The saturation field of the Hubbard model on a chain with triangles and four sites per cell

Spin-½ electrons move on an infinite one-dimensional lattice with sites A, B, C and D in each cell. Each cell's bonds, with the far end's cell offset in brackets, are of four types:
  α: A–B, A–B(1)
  β: A–C, A–D
  γ: B–C, D–B(1)
  δ: C–D
Coordination numbers are 4 for A and B, and 3 for C and D.

  H = −Σ_bonds t T_ij + Σ_sites U d_i,

with T_ij = Σ_σ (c†_iσ c_jσ + h.c.), n_i = n_i↑ + n_i↓ and d_i = n_i↑ n_i↓. Here t = 1 and U = 3. There is n = 1 electron per site. A field adds −ω times the total Sᶻ. What is the least ω = ω_c at which the state with all spins up is a ground state?

Bounds are rounded outwards (lower ones down, upper ones up), and Lanczos's values of Δ up. Percentages come from the printed bounds.

A lower bound on ω_c. The polarized state cannot hop, and is an eigenstate of H with energy 0 per site. If one flipped spin changes H by Δ, a dilute gas of them wins for ω < −Δ. Apply −S⁻_A + S⁻_B, summed over the cells R with phase exp(ikR) at k = 0. Lanczos's recursion from this state has the diagonal elements 0, 3, 3, 3, 3 and squared couplings 12, 35/3, 1279/210, ≈7.9559. Numbers marked ≈ are rounded from exact fractions, which the later steps use. Two vectors give Δ = 1.5 − √(2.25 + 12) ≤ −2.2749, and further ones −2.9791, −3.1209 and −3.1649.
A larger basis has every configuration, up to translation, that H reaches in a few steps from a flip within one site. With 160 of them, the lowest Δ is about −3.186 at k = 0, −3.180 at π/6, −3.164 at π/3, −3.143 at π/2, −3.122 at 2π/3, −3.107 at 5π/6 and −3.101 at π. At k = 0 the proved bounds are:
steps | configurations | ω_c is at least
1 | 18 | 2.5561
2 | 32 | 3.0173
3 | 48 | 3.1396
4 | 64 | 3.1743
6 | 96 | 3.1852
9 | 144 | 3.1860
Going on to 192 configurations adds nothing at this precision.
The flip can also fall apart. A hole at k = 0 changes H by at most −2.0000, and a distant down electron at k = 0 by at most −0.5615, so ω_c ≥ 2.5615, which is no better.

An upper bound. Spread the terms of one cell of H − ωSᶻ − μ Σ n_i over equivalent places in a cluster operator h, or in several (I, II, …). The whole is then a positive sum of symmetric copies of these, so if all spins up is lowest in each, it is an exact ground state. The table has the least ω for which this was proved, with each type of term's total shared equally and with the shares optimized. In equal sharing, each of several clusters counts once for every symmetric copy that it has per cell. The equivalent sites are C ~ D. Sites are named by position, so B1 is site B of cell 1.
row | sites | bonds | equal weights | optimized | excess over 3.186 | seconds
(a) | A0 C0; C0 D0; B0 C0; A0 B0 | 1β; 1δ; 1γ; 1α | 6.640 | 5.729 | 80% | 0.1
(b) | A0 B0 C0; A0 C0 D0 | 1α 1β 1γ; 2β 1δ | 4.788 | 3.905 | 23% | 0.2
(c) | A0 B0 C0 D0 | 1α 2β 1γ 1δ | 4.540 | 3.812 | 20% | 0.1
(d) | A0 B0 C0 D0 B1 | 2α 2β 2γ 1δ | 3.559 | 3.559 | 12% | 0.1
(e) | A0 C0 D0 A1 B1 C1 | 2α 3β 2γ 1δ | 4.004 | 3.523 | 11% | 0.9
(f) | A0 B0 C0 D0 B1 C1 | 2α 2β 3γ 1δ | 3.995 | 3.538 | 11% | 0.8
(g) | A0 C0 D0 A1 B1 C1 D1 | 2α 4β 2γ 2δ | 4.186 | 3.478 | 9.2% | 2
(h) | A0 B0 C0 D0 A1 B1 C1 | 3α 3β 3γ 1δ | 4.108 | 3.380 | 6.1% | 3

Row (a), with sites numbered from 1 as listed, has bonds β 12 in I, δ 12 in II, γ 12 in III and α 12 in IV. At ω = 5.73 and μ = 1.317, take
  h on I = −2 T_12 + 0.032 d_1 + 3.06 d_2 + 0.168 n_1 − 1.346 n_2 − 2.865 Sᶻ_1 − 3.82 Sᶻ_2.
  h on II = −T_12 + 0.371(d_1 + d_2)/2 − 0.188(n_1 + n_2)/2 − 3.82(Sᶻ_1 + Sᶻ_2)/2.
  h on III = −2 T_12 + 0.524 d_1 + 2.569 d_2 − 0.078 n_1 − 1.1 n_2 − 2.865 Sᶻ_1 − 3.82 Sᶻ_2.
  h on IV = −2 T_12 + 2.968 d_1 + 2.476 d_2 − 1.485 n_1 − 1.239 n_2 − 2.865 Sᶻ_1 − 2.865 Sᶻ_2.
All spins up has −4.5205, −2.098, −4.5205 and −5.589. With Sᶻ lower by ½, 1, 3/2, … the lowest levels exceed that by about 0.03, 0.0008, 3.54, 6.69 on I; 0.05, 0.0006, 1.96, 3.82 on II; 0.12, 0.001, 3.58, 6.69 on III; 0.79, 0.0008, 3.65, 5.73 on IV. So ω_c ≤ 5.73. The table's 5.729 has a separate certificate, not shown, with less rounded coefficients.

Row (b) has bonds α 12, β 13, γ 23 in I and β 12 13, δ 23 in II. At ω = 3.91 and μ = 0.847, take
  h on I = −2 T_12 − 1.992 T_13 − 2 T_23 + 3 d_1 + 3 d_2 + 5.946 d_3 − 0.849 n_1 − 0.847 n_2 − 1.666 n_3 − 3.904 Sᶻ_1 − 3.91 Sᶻ_2 − 3.836 Sᶻ_3.
  h on II = −0.008(T_12 + T_13)/2 − T_23 + 0.054(d_2 + d_3)/2 + 0.002 n_1 − 0.028(n_2 + n_3)/2 − 0.006 Sᶻ_1 − 3.984(Sᶻ_2 + Sᶻ_3)/2.
All spins up has −9.187 and −2.021. The levels exceed that by about 0.67, 0.005, 0.008, 3.85, 8.42, 11.65 on I; 0.001, 0.002, 0.004, 0.01, 2.01, 3.99 on II. So ω_c ≤ 3.91. The table's 3.905 has a separate certificate.

Row (d) has bonds α 12 15, β 13 14, γ 23 45, δ 34. At ω = 3.56 and μ = 0.728, take
  h = −2(T_12 + T_15)/2 − 2(T_13 + T_14)/2 − 2(T_23 + T_45)/2 − T_34 + 3 d_1 + 3(d_2 + d_5)/2 + 6(d_3 + d_4)/2 − 0.728 n_1 − 0.728(n_2 + n_5)/2 − 1.456(n_3 + n_4)/2 − 3.56 Sᶻ_1 − 3.56(Sᶻ_2 + Sᶻ_5)/2 − 7.12(Sᶻ_3 + Sᶻ_4)/2.
All spins up has −10.032. The levels exceed that by about 0.33, 0.001, 0.002, 0.77, 1.76, 3.51, 5.14, 8.22, 11.69, 14.24. So ω_c ≤ 3.56. The table's 3.559 has a separate certificate.

Row (e) has bonds α 15 45, β 12 13 46, γ 35 56, δ 23. At ω = 3.53 and μ = 0.959, take
  h = −1.089 T_15 − 0.911 T_45 − 0.022 T_12 − 1.186 T_13 − 0.792 T_46 − 1.175 T_35 − 0.825 T_56 − T_23 + 1.834 d_1 + 1.166 d_4 + 3 d_5 + 0.044 d_2 + 3.817 d_3 + 2.139 d_6 − 0.564 n_1 − 0.395 n_4 − 0.959 n_5 − 0.026 n_2 − 1.34 n_3 − 0.552 n_6 − 1.969 Sᶻ_1 − 1.561 Sᶻ_4 − 3.53 Sᶻ_5 − 1.08 Sᶻ_2 − 4.368 Sᶻ_3 − 1.612 Sᶻ_6.
All spins up has −10.896. The levels exceed that by about 0.07, 0.005, 0.008, 0.26, 0.33, 1.00, 1.77, 3.22, 5.22, 7.68, 11.61, 14.12. So ω_c ≤ 3.53. The table's 3.523 has a separate certificate.

Row (h) is best, and equal weights reach only 3.559. Result: 3.186 ≤ ω_c ≤ 3.38. So no larger complex can lie more than 0.194 per flip below the best of the trial states. The upper bound comes from row (h), by a separate certificate that is not shown.